A local energy with a node for a quartic single well

(a) A particle on the line has H = −d²/dx² + V with V = 9x⁴ − x/2 (ħ²/2m = 1). E₀ < E₁ < … are its levels. Bound the excited level E₁.
(b) As in (a), with V = 9x⁴ − 9x.

Bounds are rounded outwards (lower ones down, upper ones up). Gaps and percentages come from the rounded numbers as printed.

(a) Let ξ = P exp(−∫W dx) have one node. States that vanish at ξ's node form a subspace of codimension one, on which Barta's argument works on each side, so E₁ ≥ inf U with U = Hξ/ξ = V + W′ − W² + (2WP′ − P″)/P. W is chosen to cancel the pole, and primes mean d/dx.

Take P = x − 1/40 and W = 13x/4 − 13/160. Then
  2WP′ − P″ = 13x/2 − 13/80 = (13/2)(x − 1/40)
  V + W′ − W² = 9x⁴ − 169x²/16 + 9x/320 + 83031/25600
  U = 9x⁴ − 169x²/16 + 9x/320 + 249431/25600
  U − 13/2 = 9x⁴ − 169x²/16 + 9x/320 + 83031/25600 = 9(x² − 3/5)² + (19/80)(x + 9/152)² + 39/15200 ≥ 0
so E₁ ≥ 13/2 = 6.5.

Upper bound. The eigenvalues of H on any two-dimensional subspace, its Ritz values, lie above E₀ and E₁ in turn. Take φ = e^(−7x²/4) and the orthogonal χ = xφ. Matrix elements are taken as (g, Hh) = ∫(g′h′ + Vgh). Averaging over the normalized φ², x is Gaussian with mean 0 and variance 1/7, so ⟨x⟩ = 0, ⟨x²⟩ = 1/7, ⟨x³⟩ = 0, ⟨x⁴⟩ = 3/49, ⟨x⁵⟩ = 0 and ⟨x⁶⟩ = 15/343. Then
  (φ, Hφ) = ⟨9x⁴ + 49x²/4 − x/2⟩ = 27/49 + 7/4 = 451/196
  (φ, Hχ) = ⟨9x⁵ + 49x³/4 − x²/2 − 7x/2⟩ = −1/14
  (χ, Hχ) = ⟨9x⁶ + 49x⁴/4 − x³/2 − 7x² + 1⟩ = 135/343 + 3/4 − 1 + 1 = 1569/1372
  ‖χ‖² = ⟨x²⟩ = 1/7
The Ritz values solve (E − 451/196)(E − 1569/196) = 1/28, so E₀ ≤ 505/98 − √((559/196)² + 1/28) < 2.30 and E₁ ≤ 505/98 + √((559/196)² + 1/28) < 8.02.

So 6.50 ≤ E₁ ≤ 8.02, a gap of 27% of the spacing E₁ − E₀ (5.70). Numerically (uncertified) E₁ ≈ 7.903. On the same scale the lower bound misses it by 25%, and the upper by 2.1%.

(b) Take P = x − 1/2 and W = 3x − 3/2. Then
  2WP′ − P″ = 6x − 3 = 6(x − 1/2)
  V + W′ − W² = 9x⁴ − 9x² + 3/4
  U = 9x⁴ − 9x² + 27/4
  U − 9/2 = 9x⁴ − 9x² + 9/4 = 9(x² − 1/2)² ≥ 0
so E₁ ≥ 9/2 = 4.5.

Take P = x − 2/5 and W = x² + 14x/5 − 32/25. Then
  2WP′ − P″ = 2x² + 28x/5 − 64/25 = (2x + 32/5)(x − 2/5)
  V + W′ − W² = 8x⁴ − 28x³/5 − 132x²/25 + 21x/125 + 726/625
  U = 8x⁴ − 28x³/5 − 132x²/25 + 271x/125 + 4726/625
  U − 31/5 = 8(x² − 7x/20 − 2/5)² + (7/50)(x − 9/35)² + 633/8750 ≥ 0
so E₁ ≥ 31/5 = 6.2.

Upper bound. Take φ = e^(−2(x − 1/4)²) and the orthogonal χ = (x − 1/4)φ. Averaging over the normalized φ², x is Gaussian with mean 1/4 and variance 1/8, so ⟨x⟩ = 1/4, ⟨x²⟩ = 3/16, ⟨x³⟩ = 7/64, ⟨x⁴⟩ = 25/256, ⟨x⁵⟩ = 81/1024 and ⟨x⁶⟩ = 331/4096. Then
  (φ, Hφ) = ⟨9x⁴ + 16x² − 17x + 1⟩ = 225/256 + 3 − 17/4 + 1 = 161/256
  (φ, Hχ) = ⟨9x⁵ − 9x⁴/4 + 16x³ − 21x² + 5x/4 + 3/4⟩ = 729/1024 − 225/1024 + 7/4 − 63/16 + 5/16 + 3/4 = −81/128
  (χ, Hχ) = ⟨9x⁶ − 9x⁵/2 + 265x⁴/16 − 25x³ + 5x²/2 + 39x/16 + 9/16⟩ = 2979/4096 − 729/2048 + 6625/4096 − 175/64 + 15/32 + 39/64 + 9/16 = 1833/2048
  ‖χ‖² = ⟨x² − x/2 + 1/16⟩ = 3/16 − 1/8 + 1/16 = 1/8
The Ritz values solve (E − 161/256)(E − 1833/256) = 6561/2048, so E₀ ≤ 997/256 − √((209/64)² + 6561/2048) < 0.18 and E₁ ≤ 997/256 + √((209/64)² + 6561/2048) < 7.62.

So 6.20 ≤ E₁ ≤ 7.62, a gap of 19% of the spacing E₁ − E₀ (7.37). Numerically (uncertified) E₁ ≈ 7.370. On the same scale the lower bounds 4.50 and 6.20 miss it by 39% and 16%, and the upper by 3.4%.